A lower bound worked in full for HNS⁺, (3e, 3o)

The model geometry is Cs, with these bond lengths in Å: N–S 1.47; N–H 1.04. Angle: H–N–S 137°. H is the Coulomb Hamiltonian of 3 electrons in the 3 natural orbitals of a ²A′ CASSCF/cc-pVDZ solution, with 10 inner orbitals (9 a′, 1 a″) kept full.

Orbitals (Cs labels; main atomic weights):
1 (a″): π(N–S); S 3p 50%, N 2p 49%
2 (a′): in-plane π*(N–S); S 3p 70%, N 2p 24%
3 (a″): π*(N–S); N 2p 50%, S 3p 49%

With E_pq = Σ_σ a†_pσ a_qσ, and leaving out the constant energy of the nuclei and inner orbitals, H = Σ h_pq E_pq + ½ Σ (pq|rs)(E_pq E_rs − δ_qr E_ps). The integrals below, rounded to whole millihartrees (mEh), define this finite model, whose lower bounds say nothing about the continuum. Those not related to them by permutation symmetry are zero.
h₁₁ = −1662, h₂₂ = −1445, h₃₃ = −1400, h₁₃ = −35
(11|11) = 474, (22|22) = 432, (33|33) = 495, (11|22) = 390, (11|33) = 472, (22|33) = 404
(12|12) = 13, (13|13) = 153, (23|23) = 19
(11|13) = 48, (12|23) = −5, (13|22) = −12, (13|33) = 59

Enclose its lowest doublet energy E by a trial state and a certificate short enough to check.

Energy bounds are rounded outwards (lower ones down, upper ones up), and floors on eigenvalues and the certificate's constant are rounded down. Gaps come from the printed energies.

The determinant Φ with occupations |210⟩ has E₀ = 2h₁₁ + h₂₂ + (11|11) + 2(11|22) − (12|12) = −3528. These orthogonal functions have its spin:
E₃₁²Φ/2, with coupling to Φ (13|13) = 153, lies −2h₁₁ + 2h₃₃ − (11|11) + (33|33) − 2(11|22) + 2(22|33) + (12|12) − (23|23) = 567 above it
On Φ and these, H − E₀ has the lower triangle [0; 153, 567]. The coefficients 1, −0.25 give E ≤ −3528 − 41.0625/1.0625 ≤ −3566.64. Full CI, which is numerically exact, gives E ≤ −3566.943, so the correlation energy E₀ − E is 38.943 mEh.

On 3 electrons, H is a sum over pairs of K = (h + h′)/2 + v, where h and h′ act on the pair's two electrons and v is their repulsion. A doublet has on average 1.5 singlet and 1.5 triplet pairs. Each costs at least K's lowest eigenvalue for its spin (the D condition). The normalized pair 11 has 2×(−1662)/2 + 474 = −1188.0, and 12 has (−1662 − 1445)/2 + 390 ± 13. Here are K's blocks, as rounded lower triangles, each with a floor on its eigenvalues that was proved by exact elimination.
Singlet 11, 13, 22, 33: [−1188.0; 43.1, −906.0; 13.0, −7.1, −1013.0; 153.0, 58.7, 19.0, −905.0] ≥ −1255.8
Singlet 12, 23: [−1150.5; −34.5, −999.5] ≥ −1158.1
Triplet 12, 23: [−1176.5; 24.5, −1037.5] ≥ −1180.7
Triplet 13: −1212.0
So E ≥ −1.5×1255.8 − 1.5×1212.0 = −3701.7, a gap of 346% of the correlation energy.

Holes give the Q condition. The full shell has the Fock elements F₁₁ = −1662 + 474 + 2×390 − 13 + 2×472 − 153 = 370, F₂₂ = −1445 + 432 + 2×390 − 13 + 2×404 − 19 = 543, F₃₃ = −1400 + 495 + 2×472 − 153 + 2×404 − 19 = 675 and F₁₃ = 53, and the energy tr(h + F) = −2919. Its 3 holes have −F for h and the same repulsion, and form 1.5 singlet and 1.5 triplet pairs.
Singlet 11, 13, 22, 33: [104.0; 30.4, 102.5; 13.0, −7.1, −111.0; 153.0, 46.0, 19.0, −180.0] ≥ −250.6
Singlet 12, 23: [−53.5; −43.5, −186.0] ≥ −199.1
Triplet 12, 23: [−79.5; 33.5, −224.0] ≥ −231.4
Triplet 13: −203.5
So E ≥ −2919 − 1.5×250.6 − 1.5×231.4 = −3642.0, a gap of 193%.

Subtracting squares first does better. Let γ_pq = ⟨E_pq⟩ and Γ_pq,rs = Σ_στ ⟨a†_pσ a†_qτ a_sτ a_rσ⟩ = Γ_qp,sr = Γ_rs,pq in a real state, so that ⟨H⟩ = Σ h_pq γ_pq + ½ Σ (pr|qs) Γ_pq,rs. ‖B‖² is ⟨B†B⟩ summed over any spin components, P†_pq = a†_p↑a†_q↓ + a†_q↑a†_p↓ (one term if p = q), and σ_pq = a†_p σ a_q with Pauli's matrices.
s₁ = ‖P†₁₃ + 0.96P†₁₁ + 0.24P†₃₃‖² = 2.9792 − 1.9216γ₁₁ − 1.0576γ₃₃ − 2.4γ₁₃ + 0.4608Γ₁₁,₁₁ + Γ₁₃,₁₃ + Γ₁₃,₃₁ + 0.0288Γ₃₃,₃₃ + 1.92Γ₁₁,₁₃ + 0.2304Γ₁₁,₃₃ + 0.48Γ₁₃,₃₃
s₂ = ‖σ₁₃ + 0.45σ₁₁ − 0.25σ₃₁ + 0.05σ₂₂‖² = 0.795γ₁₁ + 0.0075γ₂₂ + 3γ₃₃ + 2.7γ₁₃ − 0.6075Γ₁₁,₁₁ − 0.045Γ₁₂,₁₂ − 0.09Γ₁₂,₂₁ − 2.125Γ₁₃,₁₃ − 1.0625Γ₁₃,₃₁ − 0.0075Γ₂₂,₂₂ − 2.025Γ₁₁,₁₃ + 1.5Γ₁₁,₃₃ − 0.15Γ₁₂,₂₃ − 0.075Γ₁₂,₃₂
s₃ = ‖P†₁₁ + 0.75P†₂₂ + 0.25P†₃₃‖² = 1.625 − γ₁₁ − 0.5625γ₂₂ − 0.0625γ₃₃ + 0.5Γ₁₁,₁₁ + 0.28125Γ₂₂,₂₂ + 0.03125Γ₃₃,₃₃ + 0.75Γ₁₁,₂₂ + 0.25Γ₁₁,₃₃ + 0.1875Γ₂₂,₃₃
s₄ = ‖P†₁₃ − 0.98P†₁₁ − 0.25P†₃₃‖² = 3.0229 − 1.9604γ₁₁ − 1.0625γ₃₃ + 2.46γ₁₃ + 0.4802Γ₁₁,₁₁ + Γ₁₃,₁₃ + Γ₁₃,₃₁ + 0.03125Γ₃₃,₃₃ − 1.96Γ₁₁,₁₃ + 0.245Γ₁₁,₃₃ − 0.5Γ₁₃,₃₃
s₅ = ‖P†₂₂ − 0.7P†₁₁ − 0.18P†₃₃‖² = 1.5224 − 0.49γ₁₁ − γ₂₂ − 0.0324γ₃₃ + 0.245Γ₁₁,₁₁ + 0.5Γ₂₂,₂₂ + 0.0162Γ₃₃,₃₃ − 0.7Γ₁₁,₂₂ + 0.126Γ₁₁,₃₃ − 0.18Γ₂₂,₃₃

In ⟨H⟩ − 129.8s₁ − 69s₂ − 12s₃ − 7s₄ − 2.2s₅, these coefficients change:
constant: −2.9792×129.8 − 1.625×12 − 3.0229×7 − 1.5224×2.2 ≥ −430.71
γ₁₁: −1662 + 1.9216×129.8 − 0.795×69 + 12 + 1.9604×7 + 0.49×2.2 ≈ −1440.63
γ₂₂: −1445 − 0.0075×69 + 0.5625×12 + 2.2 ≈ −1436.57
γ₃₃: −1400 + 1.0576×129.8 − 3×69 + 0.0625×12 + 1.0625×7 + 0.0324×2.2 ≈ −1461.46
γ₁₃: −70 + 2.4×129.8 − 2.7×69 − 2.46×7 = 38
Γ₁₁,₁₁: 237 − 0.4608×129.8 + 0.6075×69 − 0.5×12 − 0.4802×7 − 0.245×2.2 ≈ 209.21
Γ₁₂,₁₂: 390 + 0.045×69 ≈ 393.11
Γ₁₂,₂₁: 13 + 0.09×69 = 19.21
Γ₁₃,₁₃: 472 − 129.8 + 2.125×69 − 7 ≈ 481.83
Γ₁₃,₃₁: 153 − 129.8 + 1.0625×69 − 7 ≈ 89.51
Γ₂₂,₂₂: 216 + 0.0075×69 − 0.28125×12 − 0.5×2.2 ≈ 212.04
Γ₃₃,₃₃: 247.5 − 0.0288×129.8 − 0.03125×12 − 0.03125×7 − 0.0162×2.2 ≈ 243.13
Γ₁₁,₁₃: 96 − 1.92×129.8 + 2.025×69 + 1.96×7 ≈ 0.23
Γ₁₁,₂₂: 13 − 0.75×12 + 0.7×2.2 = 5.54
Γ₁₁,₃₃: 153 − 0.2304×129.8 − 1.5×69 − 0.25×12 − 0.245×7 − 0.126×2.2 ≈ 14.6
Γ₁₂,₂₃: −10 + 0.15×69 = 0.35
Γ₁₂,₃₂: −24 + 0.075×69 ≈ −18.83
Γ₁₃,₃₃: 118 − 0.48×129.8 + 0.5×7 ≈ 59.2
Γ₂₂,₃₃: 19 − 0.1875×12 + 0.18×2.2 ≈ 17.15
Sharing each, unrounded, among its equal moments gives new integrals, and a new K.
Singlet 11, 13, 22, 33: [−1022.22; 13.60, −879.71; 5.54, −7.07, −1012.48; 14.60, 55.29, 17.15, −975.20] ≥ −1026.44
Singlet 12, 23: [−1026.28; 0.26, −1026.02] ≥ −1026.45
Triplet 12, 23: [−1064.70; 0.09, −1064.02] ≥ −1064.72
Triplet 13: at least −1058.74
So E ≥ −430.71 − 1.5×1026.45 − 1.5×1064.72 ≥ −3567.47, a gap of 1.4%, and with the short trial state −3567.47 ≤ E ≤ −3566.64.

What each square buys, with the weights optimized afresh each time:
square | E ≥ with those up to it | E ≥ with all but it
s₁ | −3640.4 | −3672.8
s₂ | −3571.7 | −3611.3
s₃ | −3568.9 | −3571.3
s₄ | −3567.8 | −3568.8
s₅ | −3567.5 | −3567.8

A semidefinite program over all squares of aa, a†a† and a†a (DQG) certifies −3567.065 (a gap of 0.31%, in 0.01 s). Adding T1 and T2′, the sums of two squares of cubic operators whose three-electron terms cancel, gives −3566.944 (exact but for rounding).